Five pairs in 10 levels of a rectangular box, with a repulsion that is offset near the Fermi level

A grain has 10 twofold levels at ε₁, …, ε₁₀ = 0, 0.5, 2.6, 3.6, 4.9, 6.3, 7.5, 8, 8.1, 9. With b_i† creating a pair in level i and n_i = b_i†b_i = 0 or 1, H = Σ 2ε_i n_i − Σ G_ij b_i†b_j, where G_ij = 0.5 if both i and j lie in 4…7, and −0.5 otherwise. Bound the lowest energy E of 10 electrons that are all paired (252 states).

Bounds are rounded outwards (lower ones down, upper ones up). Gaps come from the printed numbers.

The best single filling of five levels gives E ≤ 23.2 + 0.5 = 23.7. Second-order perturbation theory lowers that by 0.5²/2.8 + 0.5²/5.2 + 0.5²/5.4 + 0.5²/6.4 + … (25 terms) ≈ 0.691, to 23.009, which the bounds below show to be over E. ⟨H⟩ is linear in the positive matrix P_ij = ⟨b_i†b_j⟩ of trace 5, and a single pair's energies are ≥ 0.23, 1.38, 5.23, 6.86, …, so E ≥ 5·0.23 = 1.15. Yang's cap of 5·6/10 = 3 on P's eigenvalues gives E ≥ 3·0.23 + 2·1.38 ≥ 3.45.

Projected BCS gives E ≤ 23.118 and diagonalization gives E ≤ 22.890, a gain of 0.81 on the single filling, and gaps are shares of that. Minimizing ⟨H⟩ under more and more conditions that every state obeys (⪰ 0 marks a Gram matrix) gives lower bounds:
(1) P ⪰ 0, ⟨n_i⟩ ≤ 1 and Σ⟨n_i⟩ = 5 (55 moments, 30 ms): E ≥ 17.519, gap 663%. This optimum has |P(3,4)| = 0.92, above √((1 − ⟨n₃⟩)(1 − ⟨n₄⟩)) = √((1 − 1.00)(1 − 1.00)), which (2) forbids.
(2) Holes, ⟨b_i b_j†⟩ ⪰ 0 (55 moments, 20 ms): E ≥ 22.828, gap 7.7%.
(3) Positive density matrices for all 45 sets of two levels (100 moments, 0.1 s): E ≥ 22.828, no gain to these digits.
(4) ⟨n_i n_j⟩ ⪰ 0 and Σ_j ⟨n_i n_j⟩ = 5⟨n_i⟩ (100 moments, 0.2 s): E ≥ 22.832, gap 7.2%. This optimum violates (5), with the eigenvalue −0.0078 at k = 5.
(5) The 20 matrices ⟨m b_i†b_j + (1 − m) b_j b_i†⟩ ⪰ 0, with m = n_k or 1 − n_k and i, j ≠ k (100 moments, 0.2 s): E ≥ 22.841, gap 6.0%.
(6) Both halves of (5) separately, with Σ_(k≠i,j) ⟨n_k b_i†b_j⟩ = 4 P_ij for i ≠ j (460 moments, 0.4 s): E ≥ 22.870, gap 2.5%.
At (5), dropping (2) gives 22.764, (3) gives 22.828 and (4) gives 22.841.

Some of the moments at some of these optima (uncertified), beside the trial states':
optimum | (1) | (2) | (4) | (6) | projected BCS | diagonalization
⟨n₁⟩ | 1.00 | 0.99 | 0.99 | 0.99 | 1.00 | 0.99
⟨n₂⟩ | 1.00 | 0.99 | 0.99 | 0.99 | 1.00 | 0.99
⟨n₃⟩ | 1.00 | 0.98 | 0.98 | 0.98 | 0.99 | 0.99
⟨n₄⟩ | 1.00 | 0.95 | 0.95 | 0.96 | 0.96 | 0.96
⟨n₅⟩ | 0.71 | 0.88 | 0.89 | 0.90 | 0.90 | 0.90
⟨n₆⟩ | 0.19 | 0.12 | 0.11 | 0.10 | 0.10 | 0.09
⟨n₇⟩ | 0.10 | 0.05 | 0.05 | 0.04 | 0.04 | 0.04
⟨n₈⟩ | 0.00 | 0.01 | 0.01 | 0.01 | 0.01 | 0.01
⟨n₉⟩ | 0.00 | 0.01 | 0.01 | 0.01 | 0.01 | 0.01
⟨n₁₀⟩ | 0.00 | 0.01 | 0.01 | 0.01 | 0.004 | 0.01
P(5,1) | −0.71 | −0.02 | −0.02 | −0.01 | −0.01 | −0.01
P(5,4) | 0.84 | 0.08 | 0.07 | 0.06 | 0.06 | 0.06
P(5,6) | 0.37 | 0.28 | 0.26 | 0.24 | 0.24 | 0.23
P(5,7) | 0.26 | 0.17 | 0.15 | 0.15 | 0.15 | 0.14
P(5,10) | 0.00 | −0.06 | −0.06 | −0.06 | −0.05 | −0.06
P's top eigenvalue | 4.25 | 1.22 | 1.19 | 1.16 | 1.15 | 1.15

So E is 22.870 to 22.890, with the lower bound from step (6), whose own certificate isn't printed. Other sectors are bounded by separate runs of step (6) and of the trial states. With levels 5 and 6 blocked by single electrons (energy 4.9 + 6.3) and four pairs in the rest, the total is 25.309 to 25.311. Breaking that pair changes the energy by 2.419 to 2.441, against 1.4 without interaction. With levels 4 and 6 blocked by single electrons (energy 3.6 + 6.3) and four pairs in the rest, the total is 26.567 to 26.569. Breaking that pair changes the energy by 3.677 to 3.699, against 2.7 without interaction.